When does a Dirac level dive? Critical couplings of the softened Coulomb field r/(r² + 0.09)

In the continuum in three dimensions (ħ = c = 1, unit mass), the radial Dirac equations are G′ + κG/r = (1 + E − V)F and F′ − κF/r = (1 − E + V)G. Here V = −ζf, with f = r/(r² + 0.09). For κ = −1, 1 and −2, bound the ζ at which the lowest level reaches the lower continuum, E = −1. Errors are relative to that ζ.

Bounds are rounded outwards (lower ones down, upper ones up). Errors come from the printed numbers.

At E = −1, eliminating F leaves the form ∫[(G′ + κG/r)²/(ζf) + (2 − ζf)G²] dr, which is positive until the level dives. Completing the square with any y(r) gives ζ ≥ inf L, where L = (2 + y′ − 2κy/r)/((1 + y²)f). Setting the form to zero for a trial G, with averages in G², gives ζ ≤ (1 + √(1 + PK))/P, with P = ⟨f⟩ and K = ⟨(G′/G + κ/r)²/f⟩. From a simple start, and with coefficients from convex optimization, each step adds the term that does best and can be rounded and proved in interval arithmetic, with near ties going to the shorter formula. A few of the others, picked by rank, are compared with it, using unrounded and uncertified optima. The tables give L at a few radii, the lower bound's error, and the time to round and prove it. Errors are measured from the middle of a validated node count's interval.

Take κ = −1.
1. With y = 0.6, L = (2 + 1.2/r)/(1.36f) ≥ 2.19, tightest at r ≈ 0.54.
2. Adding r/(4 + r²) removes 87% of the error. That gain would be 95% as large with r/√(4 + r²) and 48% with r e^(−r). The constant drops out. With y = 4.27r/(4 + r²), y′ + 2y/r = 4.27(12 + r²)/(4 + r²)² and L ≥ 2.658, tightest at r ≈ 0.50 and 1.1.
3. Adding r/(0.01 + r²) removes 36% of the error. That gain would be 87% as large with r e^(−5r) and 2.5% with √r. With y = 4.28r/(4 + r²) − 0.016r/(0.01 + r²), y′ + 2y/r = 4.28(12 + r²)/(4 + r²)² − 1.6(3 + 100r²)/(1 + 100r²)² and L ≥ 2.684, tightest at r ≈ 0.44 and 1.1.
A node count gives 2.7299 < ζ < 2.7300.
step | L(0.2) | L(0.37) | L(0.66) | L(1.1) | L(2) | error | time
1 | 3.82 | 2.36 | 2.24 | 2.69 | 3.91 | 20% | 7 ms
2 | 3.204 | 2.691 | 2.666 | 2.659 | 2.932 | 2.6% | 20 ms
3 | 2.995 | 2.696 | 2.702 | 2.686 | 2.947 | 1.7% | 50 ms
G = r e^(−1.8r) has P ≈ 1.13851 and K = ⟨1.8²/f⟩ = 3.22488, so ζ ≤ 2.777 (1.7%).

Take κ = 1.
1. With y = −0.6, L = (2 + 1.2/r)/(1.36f) ≥ 2.19, tightest at r ≈ 0.54.
2. Adding 1/(0.02 + r) removes 90% of the error. That gain would be 99.7% as large with 1/r. With y = 0.55 − 0.71/(0.02 + r), y′ − 2y/r = −1.1/r + 71(1 + 75r)/(r(1 + 50r)²) and L ≥ 3.16, tightest at r ≈ 0.34 and 0.96.
3. Adding r/(1 + r²) removes 74% of the error. That gain would be 82% as large with r e^(−r). With y = 1.33 − 0.865/(0.02 + r) − 1.144r/(1 + r²), y′ − 2y/r = −2.66/r + 86.5(1 + 75r)/(r(1 + 50r)²) + 1.144(1 + 3r²)/(1 + r²)² and L ≥ 3.244, tightest at r ≈ 0.31, 0.78 and 1.8.
A node count gives 3.2735 < ζ < 3.2736.
step | L(0.2) | L(0.38) | L(0.67) | L(1.1) | L(2) | error | time
1 | 3.82 | 2.34 | 2.24 | 2.69 | 3.91 | 33% | 6 ms
2 | 3.46 | 3.18 | 3.22 | 3.19 | 3.89 | 3.5% | 50 ms
3 | 3.414 | 3.257 | 3.249 | 3.261 | 3.254 | 0.90% | 0.2 s
G = r² e^(−2.3r) has P ≈ 0.948785 and K = ⟨(3/r − 2.3)²/f⟩ = 3.942545, so ζ ≤ 3.349 (2.3%). G = r⁴ e^(−9√r) has P ≈ 0.977383 and K = ⟨(5/r − 4.5/√r)²/f⟩ = 24839379/6188000 ≈ 4.01412, so ζ ≤ 3.294 (0.62%).

Take κ = −2.
1. With y = 0.7, L = (2 + 2.8/r)/(1.49f) ≥ 3.33, tightest at r ≈ 0.68.
2. Adding 1/(2 + r) removes 91% of the error. That gain would be 95% as large with e^(−r). With y = 2.61 − 5.22/(2 + r), y′ + 4y/r = 10.44/r − 5.22(8 + 3r)/(r(2 + r)²) and L ≥ 3.734, tightest at r ≈ 0.59 and 2.1.
3. Adding r/(0.04 + r²) removes 87% of the error. That gain would be 82% as large with r e^(−5r). With y = 2.35 − 4.13/(2 + r) − 0.1229r/(0.04 + r²), y′ + 4y/r = 9.4/r − 4.13(8 + 3r)/(r(2 + r)²) − 15.3625(1 + 15r²)/(1 + 25r²)² and L ≥ 3.77, tightest at r ≈ 0.39 and 1.1.
A node count gives 3.77557 < ζ < 3.77558.
step | L(0.3) | L(0.49) | L(0.78) | L(1.2) | L(2) | error | time
1 | 4.56 | 3.49 | 3.36 | 3.71 | 4.67 | 12% | 8 ms
2 | 4.047 | 3.750 | 3.748 | 3.759 | 3.735 | 1.1% | 50 ms
3 | 3.7757 | 3.7712 | 3.7717 | 3.7704 | 3.8068 | 0.15% | 0.1 s
G = r² e^(−2.8r) has P ≈ 1.08197 and K = ⟨2.8²/f⟩ = 7.98784, so ζ ≤ 3.795 (0.51%). G = r⁴ e^(−9.7√r) has P ≈ 1.07900 and K = ⟨(2/r − 4.85/√r)²/f⟩ ≈ 7.86066, so ζ ≤ 3.7806 (0.13%).

The local and trial bounds alone prove that κ = −1 dives before κ = 1, and prove that κ = 1 dives before κ = −2.